Bottom of the lowest band, from local energies, in a one-dimensional lattice with a centre of inversion

A particle in the infinite continuum has H = −∇² + V, where

V = 1.5 C₁ + 0.5 C₂
C₁ = cos x
C₂ = cos 5x

Here x is the position times the lattice's wave number b, and energies are in units of ħ²b²/2m. Bound the least energy E₀, which is measured from V's mean.

Bounds are rounded outwards (lower ones down, upper ones up). Percentages come from the printed numbers.

Term by term, V ≥ v = −(1.5×1 + 0.5×1) = −2. To improve on E₀ ≥ −2, write H = (∇ + ∇S)†·(∇ + ∇S) + ε, with S real and periodic. Here ε = V + ∇²S − |∇S|² is the local energy of exp(−S). The first term is nonnegative and annihilates exp(−S), so min ε ≤ E₀ ≤ max ε (Barta).

Build S from C₁ and C₂. Each symmetrized wave C below has −∇²C = tC, so its coefficient in ∇Cᵢ·∇Cⱼ is that in CᵢCⱼ times (tᵢ + tⱼ − t)/2.

wave | t | size at most
C₁ | 1 | 1
C₂ | 25 | 1
C₃ = cos 2x | 4 | 1
C₄ = cos 4x | 16 | 1
C₅ = cos 6x | 36 | 1
C₆ = cos 10x | 100 | 1

C₁² = 1/2 + (1/2) C₃, so |∇C₁|² = 1/2 − (1/2) C₃
C₁C₂ = (1/2) C₄ + (1/2) C₅, so ∇C₁·∇C₂ = (5/2) C₄ − (5/2) C₅
C₂² = 1/2 + (1/2) C₆, so |∇C₂|² = 25/2 − (25/2) C₆

For S = s₁C₁ + s₂C₂, ε has mean −0.5 s₁² − 12.5 s₂², and its terms include C₁ times 1.5 − s₁ and C₂ times 0.5 − 25 s₂.

The coefficients 1.5 and 0.02 would make ∇²S cancel V. Tuned for a term-by-term estimate, S = 0.4 C₁ + 0.02 C₂ gives
ε = −0.085 + 1.1 C₁ + 0.08 C₃ − 0.04 C₄ + 0.04 C₅ + 0.005 C₆.
The waves add up to at most 1.2650 in size, so E₀ ≥ −1.350.

Tuned for the true minimum, S = 0.77 C₁ + 0.019 C₂ gives
ε = −0.3009625 + 0.73 C₁ + 0.025 C₂ + 0.29645 C₃ − 0.07315 C₄ + 0.07315 C₅ + 0.0045125 C₆.
Subdivision proves −0.818 ≤ ε ≤ 0.76 everywhere.

Since min ε is concave in S, it can be maximized numerically, and then proved by subdivision. The listed waves join S in order of their terms' sizes in the last ε above. The shortfall is measured from the upper end of −0.714318 ≤ E₀ ≤ −0.714317, which Ritz's method and a Schur complement give in 55 fully symmetric functions (the ground state is positive, so it has that symmetry).

waves in S | rounded coefficients of C₁, C₂ | E₀ ≥ | relative shortfall | time
C₁ and C₂ | 0.76, 0.018 | −0.812 | 14% | 7 ms
+ C₃, C₄ | 1.0, 0.01 | −0.734 | 2.8% | 13 ms
+ C₅, C₆ | 1.0, 0.01 | −0.7223 | 1.1% | 17 ms
+ 6 more from the previous row's ε | 1.2, 0.02 | −0.71445 | 0.019% | 69 ms

The dual of the first row minimizes the energy over densities subject only to the uncertainty relation ⟨−∇²⟩ ≥ (1/4) ⟨C₁⟩²/⟨1/2 − (1/2) C₃⟩ and those for other mixtures of C₁ and C₂. These means are uncertified:

mean of | relaxed density | ground state
C₁ | −0.69 | −0.70
C₂ | −0.15 | −0.02
−∇² | 0.30 | 0.35

Second-order perturbation theory gives −1.5²×(1/2)/1 − 0.5²×(1/2)/25 ≈ −1.130, which is provably too low, by about 58% of |E₀|.